One electron on the bare nuclei of C₄H₈Si (SMILES C=C/C=C/[SiH3])

The 13 nuclei of C₄H₈Si are fixed by this idealized Z-matrix, in bohr and degrees:
C1
C2 C1 2.55
C3 C2 2.75 C1 123
C4 C3 2.55 C2 122 C1 180
Si5 C4 3.45 C3 126 C2 180
H6 C1 2.05 C2 120 C3 180
H7 C1 2.05 C2 122 C3 0
H8 C2 2.05 C1 119 H6 0
H9 C3 2.05 C2 117 C1 0
H10 C4 2.05 C3 121 C2 0
H11 Si5 2.8 C4 110 C3 120
H12 Si5 2.8 C4 110 C3 0
H13 Si5 2.8 C4 110 C3 −120
One nonrelativistic electron in ℝ³ has H = −½Δ − Σ Zᵢ/rᵢ in atomic units. We enclose the deepest levels of this ion, C₄H₈Si⁴⁵⁺.

Bounds are rounded outwards (lower ones down, upper ones up). Percentages come from the printed numbers.

Near a nucleus Z, the other 12 attract by Φ + U₁ + U₂ + …, where the multipole Uₗ has the angular mean square (Mₗrˡ)²/(2l+1), so M₁ is the field. Its 1s level should be near e = −Z²/2 − Φ. Distances are shown rounded, but all sums use them unrounded.
Si5: Φ = 6/10.0 + 6/7.92 + 6/5.36 + 6/3.45 + 1/11.8 + 1/10.3 + 1/8.53 + 1/5.73 + 1/4.65 + 3×1/2.8 ≈ 5.975, so e ≈ −103.975. The fields, 0.50 from C4, 0.21 from C3, 0.13 from H11, 0.13 from H12 and 8 more, combine to M₁ = 0.818; M₂ = 0.163 and M₃ = 0.077.

Cutting space into disjoint balls and their exterior, with Neumann conditions, lowers every level. For a nucleus alone in a ball of radius d, the slopes of hydrogen's regular s and p solutions at Zd give floors, in units of Z²: Si (d = 1) has its first two levels above −0.501×196 and −0.127×196; C (d = 0.7) has no level under −0.522×36; H (d = 0.6) has no level under −2.557. In Si5's ball the others attract by at most Σ Z/(distance − 1) ≈ 6/9.02 + 6/6.92 + 6/4.36 + 6/2.45 + 1/10.8 + 1/9.30 + 1/7.53 + 1/4.73 + 1/3.65 + 3×1/1.8, which rounds up to 7.9. The exterior's potential is harmonic, so it is lowest on some ball's surface. For each ball, here are that attraction, the floors under its first two levels, and the floor under the potential on its surface.
ball | others | first | second | surface
C1 | 9.7 | −28.5 | – | −18.3
C2 | 11.9 | −30.7 | – | −20.5
C3 | 13.0 | −31.8 | – | −21.6
C4 | 13.1 | −31.9 | – | −21.7
Si5 | 7.9 | −106.1 | −32.8 | −21.9
H9 (the worst H) | 13.0 | −15.6 | – | −14.7
So at most one level lies under ρ = −32.8, set by Si5's second level, and the ground energy is at least −106.1, against −1058 for the united atom. The balls tried give no ρ a full hartree above the 1s levels of C, so those aren't enclosed.

With that count, Temple's lower bound lies about σ²/(−32.8 − e) under the energy of a trial function with variance σ². A plain 1s has σ² ≈ M₁²/Z² + 9M₂²/2Z⁴ + 45M₃²/Z⁶. The factor 1 + Σ Uₗ(1/(lZ²) + r/((l+1)Z)), over l ≤ L, cancels those multipoles and gains about 9M₁²/4Z⁴ + 15M₂²/2Z⁶ + 525M₃²/8Z⁸.
Si5: σ² ≈ 0.818²/196 + 0.163²/8537 + 0.077²/167323 ≈ 0.0034, and with every remainder bounded it is at most 0.0035, costing 0.0035/71.2 = 4.9×10⁻⁵. Polarizing gains 3.9×10⁻⁵ + 2.6×10⁻⁸ + 2.6×10⁻¹⁰, and leaves σ² ≤ 3.4×10⁻⁶, 4.9×10⁻⁸, 1.2×10⁻⁸ for L = 1, 2, 3.

Temple's and Ritz's bounds take 0.1 s of interval arithmetic. The table has the level's enclosure without polarization, its widths before rounding as L grows, and the best enclosure.
level | near | L=0 | widths at L=1, 2, 3 | best | width/Φ
1 | Si5 | [−103.974841, −103.974792] | 5×10⁻⁸, 7×10⁻¹⁰, 1×10⁻¹⁰ | [−103.974831766, −103.974831765] | 2×10⁻⁸%

To more digits Si5's e is in [−103.9747926, −103.9747925], so level 1 lies between 3.91×10⁻⁵ and 3.93×10⁻⁵ below it. The balls' −106.1 was 2.0% too low.